Cutting a 12-site piece of the triangular lattice into fragments: lower bounds in the Hubbard model

The sites, with one orbital each, lie on a triangular grid:

 1   2   3
   4   5   6   7
     8   9      10
          11  12

The 19 nearest-neighbour bonds are 1–2–3, 4–5–6–7, 8–9, 11–12, 1–4, 2–4, 2–5, 3–5, 3–6, 4–8, 5–8, 5–9, 6–9, 7–10, 9–11 and 10–12. The Hamiltonian is H = −Σ tᵢⱼhᵢⱼ + U Σ nᵢ↑nᵢ↓, where hᵢⱼ = Σσ (c†ᵢσ cⱼσ + h.c.) hops along a bond. The hopping tᵢⱼ is −0.5 on 7–10 and 11–12, and −1 on the other bonds, with U = 4.

We bound E₀, the lowest energy of this finite lattice model with 11 electrons, using interacting pieces of at most four sites.

Bounds are rounded outwards (lower ones down, upper ones up, after a tiny safety margin that can shift even round values), unless marked “about”. Gaps and percentages come from the printed numbers.

From above, the best determinant found gives −7.483 and a Lanczos vector of spin 1/2 over 731,808 determinants gives E₀ ≤ −9.055, with a hopping energy of −13.4. For a lower bound, put xᵢ = nᵢ − 1 and qᵢ = xᵢ²/2. Since Σxᵢ = −1, the on-site terms equal 4Σqᵢ − 2, and any multiple μ(Σxᵢ + 1) can be subtracted. If H is cut into pieces, E₀ is at least the sum of their lowest eigenvalues, each taken over all electron numbers N and spins S (Anderson's bound).

Start with the bonds. Each term is shared equally among those of the 19 pieces that contain it. Here μ = −1.8, which leaves a constant of −0.2. Like pieces share a row.

piece | how many | N, S | energy ≥
h₁₂ + 2q₁ + q₂ + 0.9x₁ + 0.45x₂ | 4 | 2, 0 | −1.409
h₂₃ + q₂ + (4/3)q₃ + 0.45x₂ + 0.6x₃ | 4 | 2, 0 | −1.504
h₂₄ + q₂ + q₄ + 0.45(x₂ + x₄) | 2 | 2, 0 | −1.562
h₂₅ + q₂ + (2/3)q₅ + 0.45x₂ + 0.3x₅ | 4 | 2, 0 | −1.630
h₃₅ + (4/3)q₃ + (2/3)q₅ + 0.6x₃ + 0.3x₅ | 2 | 2, 0 | −1.575
0.5h₇,₁₀ + 2(q₇ + q₁₀) + 0.9(x₇ + x₁₀) | 2 | 2, 0 | −0.415
h₁₀,₁₂ + 2(q₁₀ + q₁₂) + 0.9(x₁₀ + x₁₂) | 1 | 2, 0 | −1.237

So E₀ ≥ −0.2 − 4×1.409 − 4×1.504 − 2×1.562 − 4×1.630 − 2×1.575 − 2×0.415 − 1.237 = −26.713. The pieces' ground states disagree: ⟨q₇⟩ is 0.073 in {7, 10} but 0.168 in {6, 7} (the symmetry-averaged trial state has 0.118). Moving a little of a term to the piece where it contributes the higher energy raises the sum.

The next table tunes the shares, then adds a free-electron piece that spans the whole graph (its minimum is −Σ|one-electron levels|), and then lets overlapping pieces trade terms Sᵢ·Sⱼ, xᵢxⱼ and longer hops that cancel in the sum. Each entry has its own tuned μ.

pieces | how many | sites in each | equal | tuned | free piece | trades | gap/hopping energy | seconds
bonds | 19 | 2 | −26.69 | −26.11 | −14.35 | −14.35 | 40% | 0.7
connected triples | 36 | 3 | −17.36 | −13.17 | −12.29 | −12.10 | 23% | 3.6
connected sets of four | 65 | 4 | −16.18 | −11.27 | −11.21 | −10.95 | 14% | 38

For the connected sets of four, the three steps remove 69%, 1% and 4% of the equal shares' gap. Without the free piece, the tuned bonds do worse than simply dropping U, which gives about −16.44.

Here is a whole certificate on the bonds, with the shares from the column “free piece” rounded. Here μ = −2.2, which leaves a constant of 0.2. Five pieces are left with no terms. Copies are images under the symmetry (2↔4, 3↔8, 6↔9, 7↔11, 10↔12). A piece's slack is its mean in the symmetry-averaged trial state less its bound.

piece | copies | N, S | energy ≥ | slack
0.3h₁₂ + 2q₁ + 2.7q₂ + x₁ + 0.8x₂ | 2 | 2, 0 | −0.146 | 0.351
0.2h₂₃ + q₂ + 1.9q₃ + 0.5x₂ + 0.7x₃ | 2 | 1, 1/2 | −0.111 | 0.280
0.3(q₂ + q₄) − 0.1(x₂ + x₄) | 1 | 2, 0 or 2, 1 | −0.001 | 0.110
0.2h₃₅ + 1.4q₃ + 2q₅ + 0.6x₃ + 0.3x₅ | 2 | 2, 0 | −0.092 | 0.396
0.7q₃ + 0.1x₃ | 2 | 1, 1/2 | −0.001 | 0.093
0.6h₆₇ + 4q₆ + 3q₇ + 1.4x₆ + 1.5x₇ | 2 | 2, 0 | −0.373 | 0.258
0.2h₇,₁₀ + q₇ + 0.9q₁₀ + 0.4(x₇ + x₁₀) | 2 | 2, 0 | −0.146 | 0.202
0.7h₁₀,₁₂ + 3.1(q₁₀ + q₁₂) + 1.4(x₁₀ + x₁₂) | 1 | 1, 1/2 | −0.551 | 0.067
0.7(h₁₂ + h₁₄) + 0.8(h₂₃ + h₃₅ + h₄₈ + h₅₈) + h₂₄ + h₂₅ + h₃₆ + h₄₅ + h₅₆ + h₅₉ + h₆₉ + h₈₉ + 0.4(h₆₇ + h₉,₁₁) + 0.3(h₇,₁₀ + h₁₀,₁₂ + h₁₁,₁₂) + 0.2x₁ + x₂ + x₄ + 0.8(x₃ + x₆ + x₈ + x₉) + 1.6x₅ + 0.3(x₇ + x₁₁) + 0.4(x₁₀ + x₁₂) | 1 | free | −12.407 | 2.102

So E₀ ≥ 0.2 − 2×0.146 − 2×0.111 − 0.001 − 2×0.092 − 2×0.001 − 2×0.373 − 2×0.146 − 0.551 − 12.407 = −14.497. The slacks of all copies add up to 5.439, which is this certificate's gap up to rounding, and 39% of that lies in the free piece. The best entry in the table of all the cuts gives −10.95 ≤ E₀ ≤ −9.055.